Density-matrix bounds for nitrilimine (HCNNH) as it twists about C–N2, (8e, 7o)

The model geometry is C1, with these bond lengths in Å: C–N1 1.19; N1–N2 1.23; C–H1 1.06; N2–H2 1.00. Angles: C–N1–N2 180°, H1–C–N1 136°, H2–N2–N1 115°. Dihedral: H1–C–N2–H2 −98°. From there the two halves turn rigidly about C–N2, until the dihedral H1–C–N2–H2 is θ = 0°, 30°, 60°, 90°, 120°, 150° and 180°. At each point H is the Coulomb Hamiltonian of 8 electrons in the 7 natural orbitals of a singlet CASSCF/cc-pVDZ solution, with 7 inner orbitals kept full. This finite model is defined by its integrals in double precision, and its lower bounds say nothing about the continuum.

Orbitals at 90° (main atomic weights):
1: σ(C–N1); N1 2p 34%, C 2p 31%, N1 2s 23%
2: π(C–N1, N1–N2); N1 2p 56%, N2 2p 33%
3: π(C–N1); N1 2p 54%, C 2p 41%
4: nonbonding; C 2p 50%, N2 2p 37%
5: π*(C–N1, N1–N2); N1 2p 39%, N2 2p 28%, C 2p 25%
6: π*(C–N1); C 2p 57%, N1 2p 36%
7: σ*(C–N1); C 2p 31%, N1 2s 29%, C 2s 26%

E(θ) is H's lowest singlet eigenvalue, in millihartree (mEh) from −147.795 hartree. The correlation energy will mean its depth below the restricted Hartree–Fock solution of H that is reached from Φ, the closed-shell determinant of these orbitals with most weight in that state. How do the lower bounds hold up along this path, and do MP2 or coupled cluster fall below them?

Energy bounds are rounded outwards (lower ones down, upper ones up), and MP2, CCSD and CCSD(T) energies towards E. The bounds' gaps, and the percentages that follow, come from the printed numbers.

⟨H⟩ is linear in the one- and two-electron density matrices (the moments), so its minimum under conditions that every state obeys is a lower bound, here certified in interval arithmetic. The minimizing moments are called the optimum. With annihilators a, occupations n = a†a and their total N, ⟨B†B⟩ ≥ 0 for any linear combination B of monomials aa (D), a†a† (Q) or a†a (G). For aaa (T1) or a†aa (T2), the three-electron terms cancel in ⟨B†B + BB†⟩ ≥ 0. The moments are spin-invariant, and obey the sum rules ⟨X(N − 8)⟩ = ⟨XS_z⟩ = 0 for X = 1 or a†a.

Full CI gives the trial state Ψ, which is numerically exact, so the gaps below are the lower bounds' own slack.
θ | natural occupations | weight of Φ | correlation energy | E ≤
0° | 1.99 1.98 1.94 1.92 0.08 0.07 0.02 | 0.92 | 127 | −102.204
30° | 1.98 1.98 1.94 1.92 0.09 0.07 0.02 | 0.91 | 125 | −108.713
60° | 1.98 1.98 1.94 1.92 0.10 0.06 0.02 | 0.91 | 123 | −119.425
90° | 1.98 1.98 1.94 1.92 0.10 0.06 0.02 | 0.91 | 122 | −124.841
120° | 1.98 1.98 1.94 1.92 0.10 0.06 0.02 | 0.91 | 123 | −121.986
150° | 1.98 1.98 1.94 1.92 0.09 0.07 0.02 | 0.91 | 125 | −113.449
180° | 1.99 1.98 1.94 1.92 0.08 0.07 0.02 | 0.92 | 126 | −107.668

Lower bounds, with each gap as a share of the correlation energy:
θ | DQ | DQG | DQG+T1 | DQG+T1+T2
0° | −622 (409%) | −110.51 (6.5%) | −106.81 (3.6%) | −103.030 (0.65%)
30° | −613 (403%) | −116.86 (6.5%) | −113.14 (3.5%) | −109.446 (0.59%)
60° | −605 (395%) | −127.32 (6.4%) | −123.64 (3.4%) | −120.102 (0.55%)
90° | −604 (393%) | −132.66 (6.4%) | −128.98 (3.4%) | −125.506 (0.55%)
120° | −606 (394%) | −129.89 (6.4%) | −126.19 (3.4%) | −122.663 (0.55%)
150° | −615 (401%) | −121.54 (6.5%) | −117.85 (3.5%) | −114.179 (0.58%)
180° | −625 (411%) | −115.92 (6.5%) | −112.26 (3.6%) | −108.505 (0.66%)
mean seconds | 0.1 | 0.2 | 0.6 | 4.6

Next is the DQG optimum, uncertified. An eigenvalue is the least value of a condition's mean square over B with coefficients of norm 1 (– if above −10⁻⁵).
θ | DQG gap | largest difference from Ψ's occupations | T1 eigenvalue | T2 eigenvalue | gap closed by T1
0° | 8.306 | 0.018 | −0.0058 | −0.010 | 45%
30° | 8.147 | 0.014 | −0.0067 | −0.012 | 46%
60° | 7.895 | 0.016 | −0.0084 | −0.014 | 47%
90° | 7.819 | 0.016 | −0.0087 | −0.014 | 47%
120° | 7.904 | 0.015 | −0.0086 | −0.014 | 47%
150° | 8.091 | 0.013 | −0.0069 | −0.012 | 46%
180° | 8.252 | 0.017 | −0.0058 | −0.010 | 44%

At 0°, where the DQG gap is largest in mEh, Ψ has the leading weights |2222000⟩ 0.917, |2220200⟩ 0.025, |2211110⟩ 0.020 (digits are occupations of that point's natural orbitals, in order). The DQG optimum violates T2, for example on orbitals 3 [mixed π], 4 [in-plane π(C–N1)] and 5 [in-plane π*(C–N1)]. Take B₁ = a†₄↓a₄↑a₃↑ and B₂ = a†₃↓a₅↑a₄↑ (braces are anticommutators).
rounded mean of | Ψ | DQG
{B₁†, B₁} = n₃↑n₄↑(1−n₄↓) + (1−n₃↑)(1−n₄↑)n₄↓ = n₄↓ + n₃↑n₄↑ − n₃↑n₄↓ − n₄↑n₄↓ | 0.0075 | 0.0054
{B₂†, B₂} = (1−n₃↓)n₄↑n₅↑ + n₃↓(1−n₄↑)(1−n₅↑) | 0.0015 | 0.0005
{B₁†, B₂} = −[n₄↑ + (1−n₄↑)]a†₃↑a†₃↓a₅↑a₄↓ = −a†₃↑a†₃↓a₅↑a₄↓ | 0.0001 | −0.0038
In the last column the cross term's size exceeds the Cauchy–Schwarz limit √(0.0054×0.0005) = 0.0016. For B = B₁ + 2B₂, ⟨B†B + BB†⟩ = 0.0054 + 4×0.0005 − 4×0.0038 = −0.0078, against 0.0139 in Ψ. Alone, this 2×2 block gives E ≥ −110.49, closing 0.2% of the gap.

That optimum also violates T1, for example on orbitals 2 [σ(C–N1)], 6 [π*(C–N1, N1–N2)] and 7 [σ*(C–N1)]. Take B₁ = a₇↑a₆↑a₂↓ and B₂ = a₇↑a₆↓a₂↑.
rounded mean of | Ψ | DQG
{B₁†, B₁} = n₂↓n₆↑n₇↑ + (1−n₂↓)(1−n₆↑)(1−n₇↑) = 1 − n₂↓ − n₆↑ − n₇↑ + n₂↓n₆↑ + n₂↓n₇↑ + n₆↑n₇↑ | 0.0039 | 0.0025
{B₂†, B₂} = n₂↑n₆↓n₇↑ + (1−n₂↑)(1−n₆↓)(1−n₇↑) | 0.0013 | 0.0001
{B₁†, B₂} = [n₇↑ + (1−n₇↑)]a†₂↓a†₆↑a₆↓a₂↑ = a†₂↓a†₆↑a₆↓a₂↑ | 0.0009 | 0.0020
In the last column the cross term's size exceeds the Cauchy–Schwarz limit √(0.0025×0.0001) = 0.0005. For B = B₁ − B₂, ⟨B†B + BB†⟩ = 0.0025 + 0.0001 − 2×0.0020 = −0.0014, against 0.0034 in Ψ. Alone, this 2×2 block gains next to nothing.

At 90°, Ψ has the leading weights |2222000⟩ 0.912, |2220200⟩ 0.030, |2202020⟩ 0.016. The DQG optimum violates T1, for example on orbitals 2 [π(C–N1, N1–N2)], 4 [nonbonding] and 5 [π*(C–N1, N1–N2)]. Take B₁ = a₄↑a₂↓a₂↑ and B₂ = a₅↓a₅↑a₄↑.
rounded mean of | Ψ | DQG
{B₁†, B₁} = n₂↑n₂↓n₄↑ + (1−n₂↑)(1−n₂↓)(1−n₄↑) = 1 − n₂↑ − n₂↓ − n₄↑ + n₂↑n₂↓ + n₂↑n₄↑ + n₂↓n₄↑ | 0.9442 | 0.9446
{B₂†, B₂} = n₄↑n₅↑n₅↓ + (1−n₄↑)(1−n₅↑)(1−n₅↓) | 0.0083 | 0.0053
{B₁†, B₂} = [n₄↑ + (1−n₄↑)]a†₂↑a†₂↓a₅↓a₅↑ = a†₂↑a†₂↓a₅↓a₅↑ | −0.0780 | −0.0858
In the last column the cross term's size exceeds the Cauchy–Schwarz limit √(0.9446×0.0053) = 0.0708. For B = B₁ + 9B₂, ⟨B†B + BB†⟩ = 0.9446 + 81×0.0053 − 18×0.0858 = −0.1705, against 0.2125 in Ψ. Alone, this 2×2 block gives E ≥ −132.56, closing 1.3% of the gap.

That optimum also violates T2, for example on orbitals 3 [π(C–N1)], 4 [nonbonding] and 5 [π*(C–N1, N1–N2)]. Take B₁ = a†₃↑a₅↑a₄↑ and B₂ = a†₃↓a₅↓a₄↑.
rounded mean of | Ψ | DQG
{B₁†, B₁} = (1−n₃↑)n₄↑n₅↑ + n₃↑(1−n₄↑)(1−n₅↑) = n₃↑ − n₃↑n₄↑ − n₃↑n₅↑ + n₄↑n₅↑ | 0.0036 | 0.0013
{B₂†, B₂} = (1−n₃↓)n₄↑n₅↓ + n₃↓(1−n₄↑)(1−n₅↓) | 0.0062 | 0.0008
{B₁†, B₂} = −[n₄↑ + (1−n₄↑)]a†₃↓a†₅↑a₅↓a₃↑ = −a†₃↓a†₅↑a₅↓a₃↑ | −0.0027 | −0.0045
In the last column the cross term's size exceeds the Cauchy–Schwarz limit √(0.0013×0.0008) = 0.0010. For B = B₁ + B₂, ⟨B†B + BB†⟩ = 0.0013 + 0.0008 − 2×0.0045 = −0.0069, against 0.0044 in Ψ. Alone, this 2×2 block gives E ≥ −132.56, closing 1.3% of the gap.

At 180°, Ψ has the leading weights |2222000⟩ 0.917, |2220200⟩ 0.025, |2211110⟩ 0.021. The DQG optimum violates T2, for example on orbitals 3 [mixed π], 4 [in-plane π(C–N1)] and 5 [in-plane π*(C–N1)]. Take B₁ = a†₄↓a₄↑a₃↑ and B₂ = a†₃↓a₅↑a₄↑.
rounded mean of | Ψ | DQG
{B₁†, B₁} = n₃↑n₄↑(1−n₄↓) + (1−n₃↑)(1−n₄↑)n₄↓ = n₄↓ + n₃↑n₄↑ − n₃↑n₄↓ − n₄↑n₄↓ | 0.0075 | 0.0054
{B₂†, B₂} = (1−n₃↓)n₄↑n₅↑ + n₃↓(1−n₄↑)(1−n₅↑) | 0.0015 | 0.0003
{B₁†, B₂} = −[n₄↑ + (1−n₄↑)]a†₃↑a†₃↓a₅↑a₄↓ = −a†₃↑a†₃↓a₅↑a₄↓ | −0.0001 | 0.0039
In the last column the cross term's size exceeds the Cauchy–Schwarz limit √(0.0054×0.0003) = 0.0013. For B = B₁ − 2B₂, ⟨B†B + BB†⟩ = 0.0054 + 4×0.0003 − 4×0.0039 = −0.0090, against 0.0139 in Ψ. Alone, this 2×2 block, the better of two tried, gives E ≥ −115.89, closing 0.4% of the gap.

MP2, CCSD (iterated from the CISD amplitudes) and CCSD(T) are floating-point values for the same H, on the restricted Hartree–Fock solution that Φ relaxes to.
θ | HOMO–LUMO gap (hartree) | MP2 | CCSD | CCSD(T)
0° | 0.53 | −94.3 | −100.1 | −100.73
30° | 0.54 | −97.2 | −106.2 | −107.45
60° | 0.55 | −103.9 | −116.5 | −118.35
90° | 0.56 | −108.3 | −121.7 | −123.82
120° | 0.55 | −106.8 | −119.0 | −120.91
150° | 0.54 | −102.3 | −110.9 | −112.19
180° | 0.54 | −100.2 | −105.5 | −106.21
All the values shown lie above the upper bounds, and so above E.

One point's lower bound and another's upper bound enclose E(0°) − E(90°), which the trial energies put at 22.637.
conditions | at least | at most | width over that
DQG | −110.51 − (−124.841) = 14.331 | −102.204 − (−132.66) = 30.456 | 71%
DQG+T1 | −106.81 − (−124.841) = 18.031 | −102.204 − (−128.98) = 26.776 | 39%
DQG+T1+T2 | −103.030 − (−124.841) = 21.811 | −102.204 − (−125.506) = 23.302 | 6.6%
DQG+T1+T2 proves that 90° is the lowest of these points in this orbital space, whereas DQG+T1 cannot rule out 120°.